Positive kernels for the spin-½ chain with Heisenberg couplings 3/(4r² − 1) and short-range Ising bonds

Each site n ∈ ℤ has a spin Sₙ of length ½ (ħ = 1), and

H = Σₙ Σᵣ J(r) Sₙ·Sₙ₊ᵣ + Σₙ [SᶻₙSᶻₙ₊₁],

with J(r) = 3/(4r² − 1) for every r ≥ 1. Bound the ground-state energy per site, e, with no cut-off on the range.

Bounds are rounded outwards (lower ones down, upper ones up), and each term of a lower bound, such as the self-energy, is rounded down. Gaps and percentages come from the printed numbers.

For a block of ℓ adjacent spins with total spin T, let Q(ℓ) = T² ≥ 0. Summed over positions, it holds each pair at distance r < ℓ with weight 2(ℓ − r), and each Sₙ² with weight ℓ. Since J = 1, 1/5, 3/35, 1/21, 1/33, 3/143, … is convex, the numbers a(ℓ) = [J(ℓ − 1) − 2J(ℓ) + J(ℓ + 1)]/2 are positive: a(4) = 4/385, a(5) = 4/1001, a(6) = 4/2145, a(7) ≈ 0.000987, …. Per site, the sum of a(ℓ)Q(ℓ) over ℓ ≥ 4 is ½G(0) Sₙ² + Σᵣ G(r) Sₙ·Sₙ₊ᵣ, where G equals J for r ≥ 3 and continues inwards along a straight line, G(2) = 13/105, G(1) = 17/105 and G(0) = 1/5. G is called a positive kernel because this operator is nonnegative. Odd blocks have half-integer spin and Q ≥ 3/4, so it is even at least (3/4)[a(5) + a(7) + …] ≥ 0.0042.

Taking that operator out of H leaves J − G = 88/105 at r = 1 and 8/105 at r = 2, the short-range terms, and the self-energy −(1/10) Sₙ² = −3/40. Apart from that constant, this is the sum of the translates of

K = (44/105) (S₁·S₂ + S₂·S₃) + (8/105) S₁·S₃ + (1/2) (Sᶻ₁Sᶻ₂ + Sᶻ₂Sᶻ₃),

and so at least K's lowest level per site. The sectors of K begin at −0.5857 for total Sᶻ = ±½ (3 states) and 67/140 ≈ 0.479 for ±3/2 (1). So e ≥ −0.5857 − 0.075 + 0.0042 = −0.6565.

A matrix-product state of bond dimension 24, with blocks of over 49 spins bounded piecewise by Cauchy–Schwarz, gives e ≤ −0.587. It has ⟨Q(4)⟩ = 0.92, ⟨Q(5)⟩ = 1.17, ⟨Q(6)⟩ = 1.14, ⟨Q(7)⟩ = 1.38 and ⟨Q(12)⟩ = 1.77. Its Σ a(ℓ)[⟨Q(ℓ)⟩ − min Q(ℓ)] over 4 ≤ ℓ ≤ 49 is 0.017, which is 24% of the gap from −0.587 down to −0.6565.

Using only blocks with ℓ ≥ 6 gives G(0), …, G(4) ≈ 0.0769, 0.0676, 0.0583, 0.04895, 0.0396, so J − G ≈ 0.9324, 0.1417, 0.0368, 0.0080. Sharing each remaining term unevenly among its copies on five spins gives

K = 0.15 S₁·S₂ + 0.3162 S₂·S₃ + 0.3162 S₃·S₄ + 0.15 S₄·S₅ + 0.05 S₁·S₃ + 0.0417 S₂·S₄ + 0.05 S₃·S₅ + 0.0184 S₁·S₄ + 0.0184 S₂·S₅ + 0.008 S₁·S₅ + 0.1 Sᶻ₁Sᶻ₂ + 0.4 Sᶻ₂Sᶻ₃ + 0.4 Sᶻ₃Sᶻ₄ + 0.1 Sᶻ₄Sᶻ₅.

The sectors of K begin at −0.5902 for total Sᶻ = ±½, −0.362 for ±3/2 and 21189/40000 ≈ 0.530 for ±5/2. So e ≥ −0.5902 − 0.0289 (self-energy) + 0.0012 (odd blocks) − 0.0001 (rounding of the couplings) = −0.618.

Below, couplings that fit in a cluster are bounded by minimizing over density matrices with equal left and right marginals. The longer ones are each set to their least value, −0.75 J(r), or absorbed in a kernel that equals J at those distances. It is the straight line, or an optimized one that may hold any squares of weighted sums of 25 adjacent spins and reweight the odd blocks. A gap is the distance to −0.587 as a fraction of |e| ≈ 0.587.

spins | ΣJ beyond the cluster | bond by bond | gap | straight line | gap | optimized | gap | its time
3 | 0.30 | −0.859 | 46% | −0.6564 | 12% | −0.655 | 12% | 0.1 s
4 | 0.21 | −0.836 | 42% | −0.655 | 12% | −0.654 | 11% | 0.2 s
5 | 0.17 | −0.735 | 25% | −0.617 | 5.1% | −0.616 | 4.9% | 0.2 s
6 | 0.14 | −0.726 | 24% | −0.616 | 4.9% | −0.616 | 4.9% | 0.3 s
7 | 0.12 | −0.687 | 17% | −0.603 | 2.7% | −0.603 | 2.7% | 0.5 s
8 | 0.10 | −0.682 | 16% | −0.603 | 2.7% | −0.603 | 2.7% | 4 s

Altogether −0.603 ≤ e ≤ −0.587. The lower bound comes from the table's optimized entry for eight spins, by a separate certificate that is not printed. On eight spins the optimized kernel leaves a gap of 0.016, 5.9 times smaller than the 0.095 from bounding far bonds one by one. The kernels there, and the uncertified means of Sₙ·Sₙ₊ᵣ, are:

r | J | straight-line G | optimized G | mean with the optimized G | in the trial state
0 | – | 0.032 | 0.031 | – | –
1 | 1.0 | 0.029 | 0.029 | −0.438 | −0.422
2 | 0.20 | 0.027 | 0.027 | 0.204 | 0.200
3 | 0.086 | 0.024 | 0.025 | −0.196 | −0.173
4 | 0.048 | 0.022 | 0.022 | 0.165 | 0.146
5 | 0.030 | 0.019 | 0.020 | −0.196 | −0.140
6 | 0.021 | 0.017 | 0.017 | 0.204 | 0.131
7 | 0.015 | 0.014 | 0.015 | −0.438 | −0.129